Quantum free energy of a quartic oscillator at T = 1/4

With ħ and Boltzmann's constant 1, H = p²/2 + V on the whole line, and V = (1/10)x⁴ + x². Bound F = −T ln Z, where Z = tr e^(−H/T).

Bounds are rounded outwards (lower ones down, upper ones up), and the gaps between them come from the printed numbers, unless stated otherwise.

Take a Gaussian state centred at 0 with variances 1/3 in x and 3/4 in p. By Wick, ⟨x⁴⟩ = 1/3 and ⟨x²⟩ = 1/3, so ⟨H⟩ = 3/8 + 1/30 + 1/3 = 89/120. The variances' product is (n + ½)² = 1/4, and that Bose occupation n gives the entropy S = (n + 1)ln(n + 1) − n ln n = 0. Any state has ⟨H⟩ − TS ≥ F (Gibbs–Bogoliubov), so F ≤ 0.7417.

Oscillator states |n⟩ of frequency 3/2 have ⟨H⟩ = (1/15)n² + (89/60)n + 89/120, whose lowest values are 0.742, 2.292, 3.975, 5.792, 7.742. By Peierls's inequality their Boltzmann factors sum to at most Z, so all those with n ≤ 39 together give F ≤ 0.7412.

From below, V = (16/15)x² − 1/90 + P with P = (1/10)(x² − 1/3)² ≥ 0. Dropping P lowers every level, and leaves a harmonic well with floor −1/90 and ω² = 32/15. The floor plus T ln(2 sinh(ω/2T)), about −0.01111 + 0.72957, gives F ≥ 0.7184.

Golden–Thompson, tr e^(A+B) ≤ tr e^A e^B, puts F above its classical value: Z ≤ √(T/2π) ∫e^(−V/T). The first factor is 0.19947, and interval arithmetic puts the integral at most 0.87114, so F ≥ 0.4375. Keeping ω²x²/2 with the kinetic energy, for ω = 3/2, Mehler's kernel gives Z ≤ √(ω/(2π sinh(ω/T))) ∫exp((κx² − V)/T) with κ = ω²/2 − Tω tanh(ω/2T) ≈ 0.7519. The first factor is 0.03440, and with κ unrounded the integral is at most 1.5236, so F ≥ 0.7371.

Jensen's inequality for paths about their centroid (Feynman–Hibbs) smears V with variance 1/(12T) = 1/3 into (1/10)x⁴ + (6/5)x² + 11/30. The same formula then bounds Z from below, with an integral of at least 0.18436, so F ≤ 0.8258. Binding paths to their centroid with frequency ω = 3/2 (Feynman–Kleinert) cuts the variance to v = (T/ω²)(u coth u − 1) ≈ 0.2239, where u = ω/2T, and adds T ln(sinh u/u) − ω²v/2 ≈ 0.0496. The potential is then about 0.1x⁴ + 1.134x² + 0.2885. Unrounded, it gives an integral of at least 0.25888, so F ≤ 0.7409.

Another split, picked for its gap in a larger basis, is V = (7/5)x² − 2/5 + P with P = (1/10)(x² − 2)². Now keep P, and let Π project on the harmonic well's lowest states. The levels of ΠHΠ bound F from above. Replacing P by the smaller PΠ(ΠPΠ)⁻¹ΠP (Bazley–Fox) bounds it from below, and changes only finitely many harmonic levels, so the rest sum exactly. Gaps are relative to the estimated mean energy above V's minimum, Δ ≈ 0.744.
states | F ≥ | F ≤ | gap/Δ | time
2 | 0.7402 | 0.7434 | 0.43% | <0.01 s
4 | 0.74036 | 0.74068 | 0.043% | <0.01 s
6 | 0.7403841 | 0.7403851 | 0.00013% | <0.01 s
8 | 0.7403841 | 0.7403847 | 8.1×10⁻⁵% | <0.01 s
12 | 0.7403841 | 0.7403842 | 1.3×10⁻⁵% | <0.01 s
With 8 states the first levels lie in [0.7409, 0.7410], [2.2822, 2.2823], [3.9327, 3.9329], [5.6759, 5.6763], [7.500, 7.510]. With the first split, 12 states would leave an unrounded gap of 4.1×10⁻⁷% of Δ.

These are the bounds on F over a range of temperatures, with each simple method's parameters chosen anew.
T | harmonic: F ≥ | classical: F ≥ | Mehler: F ≥ | 12 states | Gaussian: F ≤ | Peierls: F ≤ | Hibbs: F ≤ | Kleinert: F ≤
1 | 0.459 | 0.403 | 0.503 | [0.506, 0.507] | 0.512 | 0.512 | 0.510 | 0.507
1/2 | 0.690 | 0.535 | 0.715 | [0.717, 0.718] | 0.720 | 0.719 | 0.733 | 0.718
1/4 | 0.718 | 0.437 | 0.737 | [0.740, 0.741] | 0.742 | 0.742 | 0.826 | 0.741
1/8 | 0.719 | 0.304 | 0.736 | [0.740, 0.741] | 0.742 | 0.742 | 1.125 | 0.742
1/16 | 0.719 | 0.195 | 0.734 | [0.740, 0.741] | 0.742 | 0.742 | 2.081 | 0.742